The mixture A₁₀B₂ in a one-dimensional trap, with contact forces

Ten bosons A of mass 1 and two bosons B of mass 1 move in ℝ, each with p²/2m + ½mx² (ħ = ω = 1). A pair at distance r has V = −0.1δ(r) for AA, V = 0.4δ(r) for AB and V = 0 for BB. E is the ground-state energy.

Bounds, including those on the pairs' levels, are rounded outwards (lower ones down, upper ones up). The gap and its percentage come from the printed numbers.

The total mass is 10 + 2 = 12. Post's identity makes H − 1/2 a sum of pair terms ½wp² + ½kr² + V, with k = mm′/12 and w = (m + m′)²/(12mm′). For gδ(r) the lowest level is η√(wk), where 2Γ(¾ − η/2)/Γ(¼ − η/2) = −γ and γ = g/(w³k)^¼.
pair | number | k | w | √(wk) | γ | η | level ≥
AA | 45 | 1/12 | 1/3 | 0.16667 | −0.424264 | 0.21655 | 0.0360
AB | 20 | 1/12 | 1/3 | 0.16667 | 1.6971 | 1.03844 | 0.1730
BB | 1 | 1/12 | 1/3 | 0.1667 | 0 | 0.5000 | 0.0833
So E ≥ 0.5 + 45 × 0.0360 + 20 × 0.1730 + 0.0833 = 5.6633.

The internal kinetic energy of A₁₀ and B₂ can be reshared, since any normalized mix of pᵢ − P/N, pⱼ − P′/N′ and two species' relative momentum is conjugate to r, with P and P′ their total momenta. A share s from N bosons of total mass M gives like pairs w = 4s/M, and n unlike pairs √w = Σ√(s(N − 1)²/Mn) + √((M + M′)²/12MM′n). A gives 0.86 (was 5/6) to AA and 0.14 (was 1/6) to AB; B gives 0.89 (was 5/6) to AB and 0.11 (was 1/6) to BB (20 ms to optimize).
pair | w, rounded down | √(wk) | γ | η | level ≥
AA | 0.86 × 2/5 ≥ 0.34400 | 0.1693 | −0.41436 | 0.2243 | 0.0379
AB | [√(0.14 × 81/200) + √(0.89 × 1/40) + √(3/100)]² ≥ 0.31414 | 0.1618 | 1.774 | 1.0508 | 0.1700
BB | 0.11 × 2 ≥ 0.22000 | 0.1354 | 0 | 0.5000 | 0.0677
Now E ≥ 0.5 + 45 × 0.0379 + 20 × 0.1700 + 0.0677 = 5.6732.

From above take exp(−½Σar²), with a = 0.11 for AA, 0.03 for AB and 0.11 for BB. A pair has ⟨r²⟩ = (1/2)R and ⟨δ⟩ = 1/√(πR), where R is its resistance in a network of conductances a. Modes within A have stiffness 10 × 0.11 + 2 × 0.03 = 1.16 and within B have stiffness 10 × 0.03 + 2 × 0.11 = 0.52. Energies are rounded up.
pair | R | (1/4)a(1/m + 1/m′) | (1/4)kR | ⟨V⟩ | all such pairs
AA | 2/1.16 ≈ 1.724 | 0.0550 | 0.0360 | −0.0429 | 2.1645
AB | (9/10)/1.16 + (1/2)/0.52 + 1/0.6000 ≈ 3.404 | 0.0150 | 0.0710 | 0.1224 | 4.1680
BB | 2/0.52 ≈ 3.846 | 0.0550 | 0.0802 | 0 | 0.1352
With the centre of mass, E ≤ 6.9677.

So 5.6732 ≤ E ≤ 6.9677. The gap 1.2945 is 30% of the trial state's Σ|⟨V⟩| = 4.38, and resharing gained little. Gaussians of the unrounded widths overshoot the reshared levels by totals of 0.2286 for AA, 0.9294 for AB and 0.0268 for BB, leaving 0.1097 for the trial state's extra kinetic energy and rounding. Whether E is above the free 6 stays open.

Changing only AB gives:
V for AB | A's share to AB | Post | reshared | upper
−0.4δ(r) | 0.443 | −2.345 | −1.137 | 0.172
0.2δ(r) | 0.09 | 5.037 | 5.082 | 5.644
0.8δ(r) | 0.209 | 6.261 | 6.291 | 9.168